Free energy of the Ising antiferromagnet on the ruby lattice

The infinite ruby lattice has sites A to F in each cell (x,y). The bonds are A–B, A–C, A–D(−1,0), A–E(0,−1), B–C, B–D, B–F(0,−1), C–E, C–F(−1,0), D–E, D–F, E–F and their translates, where a bare letter means cell 0. Each site has a spin + or −, and δᵢⱼ is 1 for equal spins and 0 otherwise. The Boltzmann weight has a factor (1/2)^δᵢⱼ for each bond. Up to a shift of the energy's zero, that is H = −ΣJσᵢσⱼ with βJ = −0.347. Z sums these weights on a box of N sites with free boundaries. Bound p = lim (ln Z)/N, which is −βf per site.

Bounds are rounded outwards (lower ones down, upper ones up). Gaps and percentages come from the printed numbers.

Label sublattices by x − y mod 3, and give the states +, − independent probabilities (2/3, 1/3) on A₀, B₂ and C₁; (2/5, 3/5) on A₁, A₂, B₀, B₁, C₀ and C₂; (3/5, 2/5) on D₀, D₁, E₀, E₂, F₁ and F₂; (1/3, 2/3) on D₂, E₁ and F₀. By Gibbs–Bogoliubov, p is at least any state's entropy plus its mean log weight, here 0.6608 + 0.9526 ln(1/2), so p ≥ 0.0005.

Order the sites by y, then x, then letter, and write the weight as a product of one factor W per site, which depends on that site and on a few earlier ones, its shield. Summing over the last site turns its W into a number R(shield), and so on backwards, so each site multiplies Z by between min R and max R. Moving a positive factor from some sites in one W to their translates in another leaves p unchanged, and can make R more even. Each site is numbered 0, and its shield 1, 2, … is the first k of its list, but always includes those before the semicolon, with which it interacts.
A: D(−1,0), E(0,−1); F(−1,0), F(0,−1), E(1,−1), F(1,−1), E(2,−1), E(−1,0), F(2,−1), F(−2,0)
B: A, F(0,−1); F(−1,0), E(1,−1), F(1,−1), E(2,−1), E(−1,0), F(2,−1), F(−2,0), E(3,−1)
C: B, A, F(−1,0); E(1,−1), F(1,−1), E(−1,0), E(2,−1), F(2,−1), F(−2,0), E(−2,0)
D: B; C, E(1,−1), F(1,−1), E(2,−1), F(−1,0), F(2,−1), E(−1,0), E(3,−1), F(−2,0)
E: D, C; F(1,−1), E(1,−1), F(−1,0), E(−1,0), E(2,−1), F(2,−1), F(−2,0), E(−2,0)
F: E, D; F(1,−1), E(1,−1), E(2,−1), F(−1,0), F(2,−1), E(−1,0), E(3,−1), F(−2,0)
Shield states are listed up to reversing all spins.

With nothing moved, only the sites that interact with site 0 matter.
A: W = (1/2)^(δ₀₁ + δ₀₂), so R(++) = 1/4 + 1 = 5/4, R(+−) = 2×1/2 = 1.
B: W = (1/2)^(δ₀₁ + δ₀₂), so R(++) = 1/4 + 1 = 5/4, R(+−) = 2×1/2 = 1.
C: W = (1/2)^(δ₀₁ + δ₀₂ + δ₀₃), so R(+++) = 1/8 + 1 = 9/8, R(++−) = R(+−+) = R(+−−) = 1/4 + 1/2 = 3/4.
D: W = (1/2)^δ₀₁, and R = 1/2 + 1 = 3/2 always.
E: W = (1/2)^(δ₀₁ + δ₀₂), so R(++) = 1/4 + 1 = 5/4, R(+−) = 2×1/2 = 1.
F: W = (1/2)^(δ₀₁ + δ₀₂), so R(++) = 1/4 + 1 = 5/4, R(+−) = 2×1/2 = 1.
Hence 1 × 1 × 3/4 × 3/2 × 1 × 1 ≤ e^(6p) ≤ 5/4 × 5/4 × 9/8 × 3/2 × 5/4 × 5/4, and 0.019 ≤ p ≤ 0.236.

At k = 1, move factors from 1,2 of C to 0,1 of B and 1,2 of F to 0,1 of E.
A: W = (1/2)^(δ₀₁ + δ₀₂), so R(++) = 1/4 + 1 = 5/4, R(+−) = 2×1/2 = 1.
B: W = (1/2)^(δ₀₁ + δ₀₂) · (3/2)^δ₀₁, so R(++) = 3/8 + 1 = 11/8, R(+−) = 3/4 + 1/2 = 5/4.
C: W = (1/2)^(δ₀₁ + δ₀₂ + δ₀₃) · (2/3)^δ₁₂, so R(+++) = R(+−+) = R(+−−) = 1/12 + 2/3 = 3/4, R(++−) = 1/6 + 1/3 = 1/2.
D: W = (1/2)^δ₀₁, and R = 1/2 + 1 = 3/2 always.
E: W = (1/2)^(δ₀₁ + δ₀₂) · (4/3)^δ₀₁, so R(++) = 1/3 + 1 = 4/3, R(+−) = 2/3 + 1/2 = 7/6.
F: W = (1/2)^(δ₀₁ + δ₀₂) · (3/4)^δ₁₂, so R(++) = 3/16 + 3/4 = 15/16, R(+−) = 2×1/2 = 1.
Hence 1 × 5/4 × 1/2 × 3/2 × 7/6 × 15/16 ≤ e^(6p) ≤ 5/4 × 11/8 × 3/4 × 3/2 × 4/3 × 1, and 0.004 ≤ p ≤ 0.158.

At k = 3, move factors from 1,2 of A to 0,3 of D; 1,3 of B to 0,3 of A; 2,3 of C to 0,3 of A; 1,2 of C to 0,1 of B; 1,3 of C to 0,3 of B; 1,2 of D to 1,0 of C; 1,2 of E to 0,2 of D and 1,2 of F to 0,1 of E.
A: W = (1/2)^(δ₀₁ + δ₀₂) · (9/11)^(−δ₀₃ + δ₁₂) · (8/9)^δ₀₃, so R(+++) = 2/9 + 9/11 = 103/99, R(++−) = 9/44 + 8/9 = 433/396, R(+−+) = R(+−−) = 44/81 + 1/2 = 169/162.
B: W = (1/2)^(δ₀₁ + δ₀₂) · (9/8)^δ₁₃ · (5/4)^(δ₀₁ + δ₀₃), so R(+++) = 225/512 + 9/8 = 801/512, R(++−) = 5/16 + 5/4 = 25/16, R(+−+) = 225/256 + 9/16 = 369/256, R(+−−) = 2×5/8 = 5/4.
C: W = (1/2)^(δ₀₁ + δ₀₂ + δ₀₃) · (9/11)^δ₂₃ · (4/5)^(δ₁₂ + δ₁₃) · (14/15)^δ₀₁, so R(+++) = 84/1375 + 144/275 = 804/1375, R(++−) = R(+−+) = 14/75 + 2/5 = 44/75, R(+−−) = 21/55 + 9/44 = 129/220.
D: W = (1/2)^δ₀₁ · (11/9)^δ₀₃ · (15/14)^δ₁₂ · (7/6)^δ₀₂, so R(+++) = 55/72 + 15/14 = 925/504, R(++−) = 5/8 + 55/42 = 325/168, R(+−+) = 11/18 + 7/6 = 16/9, R(+−−) = 1/2 + 77/54 = 52/27.
E: W = (1/2)^(δ₀₁ + δ₀₂) · (6/7)^δ₁₂ · (5/4)^δ₀₁, and R = 15/56 + 6/7 = 9/8 always.
F: W = (1/2)^(δ₀₁ + δ₀₂) · (4/5)^δ₁₂, and R = 1/5 + 4/5 = 1 always.
Hence 103/99 × 5/4 × 804/1375 × 16/9 × 9/8 × 1 ≤ e^(6p) ≤ 433/396 × 801/512 × 44/75 × 325/168 × 9/8 × 1, and 0.069 ≤ p ≤ 0.131.

Next, arbitrary moved factors are optimized for each side separately, the lower one by a local search. The upper bound is then the Markov entropy decomposition, which replaces the entropy per site by that of a site given its shield. Gaps are relative to Δ = p, the gain over uniformly random states, which is 0.108 at the midpoint of the best bounds.
k | shield states | p ≥ | p ≤ | gap/Δ | time
1 | 13 | 0.039 | 0.156 | 108% | 0.1 s
2 | 14 | 0.052 | 0.145 | 86% | 0.1 s
3 | 24 | 0.082 | 0.126 | 41% | 0.1 s
4 | 48 | 0.1047 | 0.1113 | 6.1% | 0.1 s
6 | 192 | 0.1076 | 0.1089 | 1.2% | 0.2 s
8 | 768 | 0.10820 | 0.10831 | 0.10% | 0.9 s
10 | 3,072 | 0.108232 | 0.108275 | 0.040% | 31 s

The Bethe approximation, 0.1178, lies 8.8% of Δ above the best upper bound. At k = 6, the upper bound is 0.236 with nothing moved, no better with one-site factors, 0.1091 with pairs, no better with triples and 0.1089 with four-site factors, as with all factors.

The local distribution that attains the k = 10 upper bound has, uncertified, ⟨δᵢⱼ⟩ = 0.352, against 0.476 in the product state. With the weight (1/2)^(δᵢⱼ) changed to w^(δᵢⱼ), w = 50/101 gives p ≤ 0.101286 and w = 101/200 gives p ≤ 0.115299. As p is convex in ln w, with slope 2⟨δᵢⱼ⟩, chords to p ≥ 0.108232 prove 0.3490 ≤ ⟨δᵢⱼ⟩ ≤ 0.3552, averaged over bonds. For the entropy s = p − 2⟨δᵢⱼ⟩ ln(1/2) that means 0.5920 ≤ s ≤ 0.6007, out of ln 2 = 0.693.